Bounds from the relative motion of a pair: 7 bosons in a 2D trap at coupling 3

In the 2D continuum and in oscillator units, 7 bosons have H = Σ (pᵢ² + rᵢ²)/2 + Σ 3/rᵢⱼ, with 21 pairs. Bound the lowest energy E.

Final and intermediate bounds are rounded outwards (lower ones down, upper ones up), with their coefficients rounded in the safe direction. Gaps come from the printed bounds.

1. Hall and Post's identity. Σ pᵢ² = ((Σ pᵢ)² + Σ (pᵢ − pⱼ)²)/7, and the same holds for positions. So H is the centre of mass, at 1, plus 2/7 of a sum over pairs of h = −∇² + r²/4 + 21/(2r).

2. The pair. If φu > 0 and Q = r(h − ε)(φu)/φ ≥ 0, then h ≥ ε at that angular momentum, by Barta's inequality. The polynomial u is the series solution of Q = 0, cut off and rounded down.
ε = 6.0, φ = exp(−0.08r²): Q = −ru″ − (1 − 0.32r²)u′ + (10.5 − 5.68r + 0.2244r³)u.
Then u = 1 + 10r gives Q ≥ 0.5 + 99.3r − 53.6r² + 0.224r³ + 2.24r⁴ ≥ r(r − 2.792)²(12.732 + 2.24r), term by term.
ε = 6.26, φ = exp(−0.155r²): Q = −ru″ − (1 − 0.62r²)u′ + (10.5 − 5.64r + 0.1539r³)u.
Then u = 1 + 10.5r + 26.15r² gives Q ≥ 0.01r + 221.86r² − 114.91r³ + 1.6159r⁴ + 4.0244r⁵ ≥ r²(r − 2.955)²(25.400 + 4.0244r), term by term.
ε = 6.39, φ = exp(−0.185r²): Q = −ru″ − (1 − 0.74r²)u′ + (10.5 − 5.65r + 0.1131r³)u.
Then u = 1 + 10.5r + 26.1r² + 24.7r³ gives Q ≥ 0.2r + 0.195r² + 150.6r³ − 83.54r⁴ + 2.951r⁵ + 2.793r⁶ ≥ r³(r − 2.83)²(18.75 + 2.793r), term by term.
ε = 6.52, φ = exp(−0.23r²): Q = −ru″ − (1 − 0.92r²)u′ + (10.5 − 5.6r + 0.0384r³)u.
Then u = 1 + 10.5r + 26.16r² + 25.06r³ + 10.30r⁴ gives Q ≥ 0.01r + 0.0068r³ + 37.382r⁴ − 18.772r⁵ + 0.96230r⁶ + 0.39552r⁷ ≥ r⁴(r − 3.25)²(3.533 + 0.39552r), term by term.
The first polynomial gives E ≥ 1 + 6·6.0 = 37, and the last E ≥ 1 + 6·6.52 = 40.12.

3. A trial state. With all 7 in exp(−r²/2), the relative motion has the oscillator energy 6, half of it kinetic, and Σ⟨1/rᵢⱼ⟩ = 21·√(π/2) ≤ 26.320.

4. The upper bound. Stretching only the relative coordinates by t gives ⟨H⟩ ≤ 1 + 3/t² + 3t² + 78.96/t. At t = 2.4, E ≤ 51.71.

Result: 40.12 ≤ E ≤ 51.71. Relative to the trial energy's rise above the free level, 51.71 − 7 = 44.71, the gaps are 32.9% (first polynomial) and 25.9% (last polynomial). The pair's numerical solution, which guided each ε, would raise 40.12 to 40.40 (uncertified).

Second case. 7 bosons have H = Σ (pᵢ² + rᵢ²)/2 + Σ 4.3/rᵢⱼ, with 21 pairs.

1. Hall and Post's identity. Σ pᵢ² = ((Σ pᵢ)² + Σ (pᵢ − pⱼ)²)/7, and the same holds for positions. So H is the centre of mass, at 1, plus 2/7 of a sum over pairs of h = −∇² + r²/4 + 15.05/r.

2. The pair.
ε = 7.5, φ = exp(−0.08r²): Q = −ru″ − (1 − 0.32r²)u′ + (15.05 − 7.18r + 0.2244r³)u.
Then u = 1 + 15r gives Q ≥ 0.05 + 218r − 103r² + 0.224r³ + 3.36r⁴ ≥ r(r − 3.175)²(21.56 + 3.36r), term by term.
ε = 7.7, φ = exp(−0.14r²): Q = −ru″ − (1 − 0.56r²)u′ + (15.05 − 7.14r + 0.1716r³)u.
Then u = 1 + 15r + 54r² gives Q ≥ 0.05 + 2.61r + 714r² − 325r³ + 2.57r⁴ + 9.26r⁵ ≥ r²(r − 3.33)²(64.24 + 9.26r), term by term.
ε = 7.99, φ = exp(−0.2r²): Q = −ru″ − (1 − 0.8r²)u′ + (15.05 − 7.19r + 0.09r³)u.
Then u = 1 + 15.05r + 54.82r² + 80.98r³ + 57.02r⁴ gives Q ≥ 0.0325r + 0.0515r² + 0.0752r³ + 471.61r⁴ − 222.58r⁵ + 7.2882r⁶ + 5.1318r⁷ ≥ r⁴(r − 3.36)²(41.77 + 5.1318r), term by term.
ε = 8.094, φ = exp(−0.24r²): Q = −ru″ − (1 − 0.96r²)u′ + (15.05 − 7.134r + 0.0196r³)u.
Then u = 1 + 15.0r + 54.6r² + 81.0r³ + 58.3r⁴ + 21.3r⁵ + 3.59r⁶ gives Q ≥ 0.05 + 0.216r + 0.12r² + 1.585r³ + 0.635r⁴ + 0.3549r⁵ + 5.902r⁶ − 3.790r⁷ + 0.4174r⁸ + 0.07036r⁹ ≥ r⁶(r − 2.7)²(0.797 + 0.07036r), term by term.
The first polynomial gives E ≥ 1 + 6·7.5 = 46, and the last E ≥ 1 + 6·8.094 ≥ 49.56.

3. A trial state. As in the last case.

4. The upper bound. Stretching only the relative coordinates by t gives ⟨H⟩ ≤ 1 + 3/t² + 3t² + 113.18/t. At t = 2.7, E ≤ 65.21.

Result: 49.56 ≤ E ≤ 65.21. Relative to the trial energy's rise above the free level, 65.21 − 7 = 58.21, the gaps are 33.0% (first polynomial) and 26.9% (last polynomial). The pair's numerical solution would raise 49.56 to 49.70 (uncertified).

Third case. 7 bosons have H = Σ (pᵢ² + rᵢ²)/2 + Σ 7/rᵢⱼ, with 21 pairs.

1. Hall and Post's identity. Σ pᵢ² = ((Σ pᵢ)² + Σ (pᵢ − pⱼ)²)/7, and the same holds for positions. So H is the centre of mass, at 1, plus 2/7 of a sum over pairs of h = −∇² + r²/4 + 49/(2r).

2. The pair.
ε = 10.1, φ = exp(−0.05r²): Q = −ru″ − (1 − 0.2r²)u′ + (24.5 − 9.9r + 0.24r³)u.
Then u = 1 + 24r gives Q ≥ 0.5 + 578r − 233r² + 0.24r³ + 5.76r⁴ ≥ r(r − 3.66)²(42.40 + 5.76r), term by term.
ε = 10.5, φ = exp(−0.12r²): Q = −ru″ − (1 − 0.48r²)u′ + (24.5 − 10.02r + 0.1924r³)u.
Then u = 1 + 24.5r + 147r² + 374r³ gives Q ≥ 2.23r + 1.77r² + 7831r³ − 3205r⁴ + 28.28r⁵ + 71.95r⁶ ≥ r³(r − 3.725)²(564.30 + 71.95r), term by term.
ε = 10.80, φ = exp(−0.205r²): Q = −ru″ − (1 − 0.82r²)u′ + (24.5 − 9.98r + 0.0819r³)u.
Then u = 1 + 24.5r + 147r² + 375r³ + 497r⁴ + 374r⁵ + 162r⁶ gives Q ≥ 2.27r + 2.08r² + 9.601r³ + 8.506r⁴ + 13.13r⁵ + 1800r⁶ − 779.1r⁷ + 30.63r⁸ + 13.26r⁹ ≥ r⁶(r − 3.723)²(129.36 + 13.26r), term by term.
The first polynomial gives E ≥ 1 + 6·10.1 = 61.6, and the last E ≥ 1 + 6·10.80 = 65.8.

3. A trial state. As in the last case.

4. The upper bound. Stretching only the relative coordinates by t gives ⟨H⟩ ≤ 1 + 3/t² + 3t² + 184.24/t. At t = 3.14, E ≤ 89.56.

Result: 65.8 ≤ E ≤ 89.56. Relative to the trial energy's rise above the free level, 89.56 − 7 = 82.56, the gaps are 33.9% (first polynomial) and 28.8% (last polynomial). The pair's numerical solution would raise 65.8 to 66.43 (uncertified).